Frustrated array of π junctions on the triangular lattice: moment bootstrap

On the infinite triangular lattice, each site has a phase θ and an integer charge n = −i∂/∂θ. A site has 6 neighbours. With θ_ij = θ_i − θ_j,
H = ½ Σ n_i² + (1/3) Σ_⟨ij⟩ cos θ_ij.
Bound the ground-state energy per site, e.

Bounds and proved ranges are rounded outwards (lower ends down, upper ends up). Gaps come from the rounded bounds.

A first lower bound is an uncertainty relation. Let C + iS = −(1/3) Σ_j exp i(θ − θ_j) around a site, so that C² + S² ≤ 4. For A = n − i(0.4)S, A†A ≥ 0 reads n² ≥ 0.4C − 0.16S². A site's energy is at least ½n² − ½C ≥ 0.08C² − 0.3C − 0.32, so e ≥ −0.60125.

Trial states give the upper bounds −0.0747 from a mean-field product with |⟨exp iθ⟩| = 0.68; −0.0830 from a product of clusters of 3 sites.

The bootstrap works with the moments of a large periodic lattice's ground state, which stays a ground state when averaged over the space group, complex conjugation, the global phase and (θ, n) → (−θ, −n). Let 1 be a neighbour of site 0, with a prime for another such neighbour, and average over the choices. Products are Weyl-ordered. Then
e = ½⟨n²⟩ + ⟨cos(θ₀ − θ₁)⟩.
Minimizing this under constraints that the ground state obeys gives a lower bound. For any operators O, the matrix ⟨O†O′⟩ is positive (positivity), and ⟨[H, O]⟩ = 0 (stationarity). As no O can lower the energy, the matrix G(O, O′) = ½⟨O†[H, O′] + O′†[H, O]⟩ is positive too (stability). For example,
⟨[H, n₀ exp i(θ₀ − θ₁)]⟩ = 1/6 + (5/6)⟨cos(θ₁ − θ₁′)⟩ − ⟨n₀n₁ cos(θ₀ − θ₁)⟩ + ⟨n₀² cos(θ₀ − θ₁)⟩ − (1/6)⟨cos(2θ₀ − 2θ₁)⟩ − (5/6)⟨cos(2θ₀ − θ₁ − θ₁′)⟩ = 0
G(n, n) = −⟨cos(θ₀ − θ₁)⟩
G(exp(iθ), exp(iθ)) = 1/2
G(n exp(iθ), n exp(iθ)) = 1/8 + (3/2)⟨n²⟩ − ⟨cos(θ₀ − θ₁)⟩
G(exp(iθ), n exp(iθ)) = 1/4 + ⟨n²⟩

The first rung is positivity for the operators 1, n₀, and n_j and exp ±iθ_0j for the 6 neighbours j of site 0. Later rungs add stationarity and stability, which grow with the moments in use, and these groups of operators (not counting any that the first rung has):
phases (19 operators): exp iθ within two steps
far (60 operators): n and exp iθ_ij on bonds with an end within one step
two-step (54 operators): exp iθ_ik for two-step paths ijk that contain site 0
doubles (12 operators): exp 2iθ_ij on bonds at site 0
kicks (38 operators): exp iθ_i times 1, n_i, n_j or exp iθ_ij on the same bonds
currents (24 operators): n_i exp ±iθ_ij there
Each dual certificate is checked in interval arithmetic. Its residual is controlled by a priori bounds from ⟨n²⟩ ≤ 2.1, which holds because e is at most the energy of n = 0.

Each row keeps the earlier constraints. Where there was a choice, the first column shows the gap that each candidate would leave, and the best was taken. Gaps to −0.0830 are relative to the best trial state's gain over the state n = 0, which is 0.0830.
gap if added | added | moments | largest matrix | e ≥ | gap | seconds (other candidates excluded)
– | first rung | 11 | 20 | −0.2534 | 205% | 0.02
phases 205%, far 198%, two-step 135%, doubles 205%, kicks 119%, currents 120%, stationarity 205%, stability 205% | kicks | 33 | 38 | −0.1819 | 119% | 0.03
phases 113%, far 117%, two-step 113%, doubles 119%, currents 119%, stationarity 118%, stability 119% | phases | 46 | 50 | −0.1770 | 113% | 0.05
far 112%, two-step 111%, doubles 113%, currents 113%, stationarity 112%, stability 109% | stability | 198 | 50 | −0.1735 | 109% | 0.2
far 107%, two-step 101%, doubles 109%, currents 100%, stationarity 105% | currents | 198 | 50 | −0.1660 | 100% | 0.3
far 93%, two-step 85%, doubles 100%, stationarity 97% | two-step | 313 | 98 | −0.1537 | 85% | 0.9
far 82%, doubles 85%, stationarity 81% | stationarity | 313 | 98 | −0.1506 | 81% | 0.8
far 78%, doubles 81% | far | 377 | 146 | −0.1477 | 78% | 2
– | doubles | 460 | 158 | −0.1476 | 78% | 2
The last rung has 47 stationarity equations. Its gap is 95% without currents, 88% without two-step, 82% without stationarity, 81% without stability, 81% without far and still 78% without any one of doubles, phases or kicks.

Some optimal moments of the first and last rungs follow. They are uncertified, and quantities at an optimum use their unrounded values. Extremizing a moment on the last rung, with the energy held below the best trial state's, proves a range for it. A dash marks a first-rung moment that isn't in e.
moment | first rung | last rung | proved range
⟨n²⟩ | 0.18 | 0.23 | 0.07 to 0.48
⟨cos(θ₀ − θ₁)⟩ | −0.34 | −0.26 | −0.32 to −0.11
⟨n₀n₁⟩ | – | −0.03 | −0.12 to 0.11
⟨cos(2θ₀ − 2θ₁)⟩ | – | −0.02 | −0.13 to 0.16
At the last optimum, G(exp(iθ), n exp(iθ))² ≤ G(exp(iθ), exp(iθ)) G(n exp(iθ), n exp(iθ)) reads 0.484² ≤ 0.500 × 0.740. In all, −0.1476 ≤ e ≤ −0.0830. Fitted to the last rung's moments, the operator A ≈ n₀ + 0.28i Σ_j sin θ_0j + 0.012i Σ_j sin 2θ_0j has ⟨A†A⟩ = 0.0083 before rounding, against 0.23 for its first term alone, so its square is a nearly tight constraint.

With kicks, phases, stability, currents and two-step added, at other Josephson couplings:
factor | e ≥ | trial state's e | ⟨n²⟩
1/4 | −0.0102 | −0.0039 | 0.005 to 0.066
1/2 | −0.043 | −0.014 | 0.01 to 0.24
2 | −0.458 | −0.368 | 0.20 to 0.71
4 | −1.18 | −1.07 | 0.45 to 0.98